Effective mass along ∇z from the ground state's density, in a hexagonal lattice with space group P6/mmm

In the infinite continuum, H = −∇² + (∇²√ρ)/√ρ has ground state √ρ, where

ρ = 1 + 0.5 C₁ − 0.2 C₂
C₁ = cos z
C₂ = [cos x + cos y + cos(x − y)] cos z

The coordinates are the phases of the reciprocal basis vectors, in which ∇² = ∂x² + ∂x∂y + ∂y² + 0.25∂z². For small k along ∇z the lowest band is φ|k|². Bound φ = m/m*, which is also a mean-field condensate's superfluid fraction at this density.

Bounds are rounded outwards (lower ones down, upper ones up). Percentages come from the printed numbers.

For periodic u, the state √ρ exp(iκ(z + u)) has energy κ²J, where J = ⟨ρ|∇(z + u)|²⟩ is a mean over the cell. The best u is exact to order κ², so φ = min J/0.25. Subdividing the cell proves 0.19 ≤ ρ ≤ 1.81, so φ ≥ 0.19. By Cauchy–Schwarz, any conserved current also gives a lower bound. A uniform one gives φ ≥ 1/⟨1/ρ⟩ ≥ 0.80, and straight streamlines (Leggett) the mean of each line's harmonic mean, φ ≥ 0.82. At fixed z, ρ averages to 1 + 0.5 cos z, so the best u(z) gives the harmonic mean of that, φ ≤ 0.87.

Any u has a residual r = ∇·ρ∇(z + u), and correcting it would lower J by exactly ⟨r (−∇·ρ∇)⁻¹ r⟩. Replacing ρ there by its extremes puts the minimum between J − R/0.19 and J − R/1.81, where R = ⟨r (−∇²)⁻¹ r⟩. These six waves are needed, with −∇²f = tf:

wave | t | mean square
f₁ = sin z | 0.25 | 1/2
f₂ = [cos x + cos y + cos(x − y)] sin z | 1.25 | 3/4
f₃ = sin 2z | 1 | 1/2
f₄ = [cos x + cos y + cos(x − y)] sin 2z | 2 | 3/4
f₅ = [cos(2x − y) + cos(x − 2y) + cos(x + y)] sin 2z | 4 | 3/4
f₆ = [cos 2x + cos 2y + cos(2x − 2y)] sin 2z | 5 | 3/4

∇z·∇C₁ = −0.25 f₁ and ∇z·∇C₂ = −0.25 f₂. So u = 0 has r = −0.125 f₁ + 0.05 f₂ and R = 0.125²×(1/2)/0.25 + 0.05²×(3/4)/1.25 ≈ 0.03275, giving 0.31 ≤ φ ≤ 0.93, which gains nothing from below. Next vary u in f₁ and f₂.

−∇·(C₁∇f₁) = (1/4) f₃
−∇·(C₂∇f₁) = (1/4) f₄
−∇·(C₁∇f₂) = (3/4) f₄
−∇·(C₂∇f₂) = (3/8) f₃ + (1/2) f₄ + f₅ + (5/8) f₆

With coefficients c₁ and c₂, J = 0.25 + 0.125 c₁ − 0.075 c₂ + 0.125 c₁² + 0.9375 c₂². Near its minimum, u = −0.5 f₁ + 0.04 f₂ has J ≈ 0.2173 and
r = 0.0655 f₃ − 0.036 f₄ + 0.008 f₅ + 0.005 f₆.
Then R ≈ 0.00265 (81% from f₃, 18% from f₄, 0.45% from f₅ and the rest from f₆), so 0.813 ≤ φ ≤ 0.864. The best u has the symmetry of ∇z·∇ρ, and all such waves up to a cutoff give:

symmetrized waves in u | J/0.25 ≤ | φ ≥ | φ ≤ | width/(1 − φ) | time
3 with t ≤ 1.25 | 0.860 | 0.843 | 0.859 | 11% | 0.9 ms
7 with t ≤ 3.25 | 0.8562 | 0.8542 | 0.8560 | 1.2% | 0.7 ms
16 with t ≤ 7 | 0.85565 | 0.85549 | 0.85564 | 0.10% | 0.9 ms
38 with t ≤ 13.25 | 0.8556043 | 0.8555983 | 0.8556037 | 0.0037% | 1 ms
85 with t ≤ 26 | 0.85560243 | 0.85560231 | 0.85560242 | 7.6×10⁻⁵% | 2 ms

So 1.16876714 ≤ m*/m ≤ 1.16876730. Second order in ρ − 1 gives 1 − 0.03275/0.25, which is provably too high, by about 9.3% of 1 − φ. Along ∇x, φ lies in [0.985, 0.986], so that direction is lighter.

Changing the modulation gives:

ρ | second order | certified φ
1 + 0.25 C₁ − 0.1 C₂ | 0.967 | [0.966, 0.967]
1 − 0.2 C₂ | 0.994 | [0.993, 0.994]
1 + 0.5 C₁ | 0.875 | [0.866, 0.867]